Is there a gap in a four-state chain with the moves 01 ↔ 23 and 11 ↔ 30?

Each site of an infinite chain has the states |0⟩, |1⟩, |2⟩, |3⟩, and H = Σhᵢ, where hᵢ acts on 2 consecutive sites as P₁ + P₂ + P₃, with orthogonal projectors on
P₁: 2|01⟩ − 3|23⟩
P₂: |11⟩ − 2|30⟩
P₃: the span of |12⟩, |31⟩, |32⟩
Bound Δ, the infimum of the positive spectrum over all finite defects and domain walls between zero-energy states.

All bounds are rounded outwards (lower ones down, upper ones up). The percentage width comes from the printed bounds, as does the percentage after “at least”, which is rounded down.

The moves conserve the count N(1) − N(2) + 2N(3). Up to period 3, the repeating patterns on which no term acts are 0, 2, 3, 02, 002, 021 and 022.

Upper bounds. H maps a finite defect in such patterns only to other shapes and positions of it, and any positive level among these is at least Δ. A search of thousands of defects for low levels gave these examples:
- …222 12 333… and …222 101 333… form a closed class, which stays in place. On it 13H = [[22,−6], [−6,4]]. Here the lowest level is (13 − 3√13)/13 ≤ 0.1680.
- …000 3 000…, …000 11 000… and …000 231 000… form a closed class, which stays in place. On it 65H = [[52,−26,0], [−26,33,−30], [0,−30,110]]. Here the lowest level is (65 − 7√65)/65 ≤ 0.1318.
- …000 12 333…, …000 232 333…, …000 101 333…, …000 2301 333…, …000 2111 333… and …000 2130 333… form a closed class, which stays in place. On it 65H = [[130,−30,−30,0,0,0], [−30,155,0,−30,0,0], [−30,0,40,−30,0,0], [0,−30,−30,117,−26,0], [0,0,0,−26,26,−26], [0,0,0,0,−26,52]]. Here the lowest level is at most 0.0471947.

On 3 sites, h₁+h₂ splits the strings on which it acts into connected classes:
001 023 (and 4 more with this spectrum): [[4,−6], [−6,9]]/13, eigenvalues 0, 1
010 211 230: [[20,0,−30], [0,13,−26], [−30,−26,97]]/65, characteristic polynomial x(65x² − 130x + 29), eigenvalues 0, (65 − 6√65)/65, (65 + 6√65)/65
011 030 231: [[33,−26,−30], [−26,52,0], [−30,0,110]]/65, characteristic polynomial (x − 1)(65x² − 130x + 16), eigenvalues (65 − 7√65)/65, 1, (65 + 7√65)/65
012 232: [[17,−6], [−6,22]]/13, eigenvalues 1, 2
031 (and 14 more with this spectrum): 1
101 123: [[4,−6], [−6,22]]/13, characteristic polynomial 13x² − 26x + 4, eigenvalues (13 − 3√13)/13, (13 + 3√13)/13
111 130 301 323: [[26,−26,−26,0], [−26,52,0,0], [−26,0,72,−30], [0,0,−30,110]]/65, characteristic polynomial 325x⁴ − 1300x³ + 1632x² − 664x + 16, eigenvalues 0.0257, 0.829, 1.17, 1.97
112 302 (and 1 more with this spectrum): [[6,−2], [−2,4]]/5, characteristic polynomial 5x² − 10x + 4, eigenvalues (5 − √5)/5, (5 + √5)/5
312: 2

Lower bounds. Let εₘ be the least nonzero level of m consecutive terms with open ends. Terms more than 1 apart commute, so their products are ≥ 0, and ‖h‖ ≤ 1. Squaring the block and adding its translates, as Knabe did, then gives Δ ≥ (mεₘ − 1)/(m − 1), which no length below makes positive. More flexibly, a semidefinite program makes Σᵢⱼhᵢhⱼ/(m − |i − j|) − γΣhᵢ/m + Y⊗1 − 1⊗Y ≥ 0 on the block, where Y acts on the excited states of m − 1 terms, within each class of strings that they connect. Over all translates Y cancels and only distant products are missing, so H² ≥ γH and Δ ≥ γ.
m | largest matrix | εₘ ≥ | in the class of | unknowns in Y | γ | seconds
2 | 4 | 0.0256 | 111 | 5 | fails (≈ −0.51) | 0.04
3 | 7 | 0.0256 | 1113 | 52 | 0.0145 | 0.4
4 | 13 | 0.0256 | 11133 | 333 | 0.0471946 | 2
5 | 24 | 0.0256 | 111333 | – | not run | 0.5

What mattered at m = 4. Each version of that inequality is limited by a worst block state (uncertified), whose products at distance 0, 1, … add up to about the best γ, in units of its energy. With Y = 0 it has 50, 50, ≈0, ≈0% of its energy on successive terms, whereas Y forces equal shares.
version | % of its energy in the leading parts of h | products by distance | γ
Y = 0 | P₁: 49, P₃: 36, P₂: 15 | 1.000, −1.299, ≈0, ≈0 | none
no products beyond distance 1 | P₁: 50, P₃: 38, P₂: 12 | 1.000, −1.244 | none
full | P₁: 47, P₃: 28, P₂: 25 | 1.0000, −0.9850, 0.0322, ≈0 | 0.0471946

So 0.0471946 ≤ Δ ≤ 0.0471947, a width of under 0.001% of the upper bound. The level ε₅ ≤ 0.0257, with 50, 50, ≈0, ≈0, ≈0% of its energy on successive terms, lies at least 45% below Δ: the ends put it inside the bulk gap.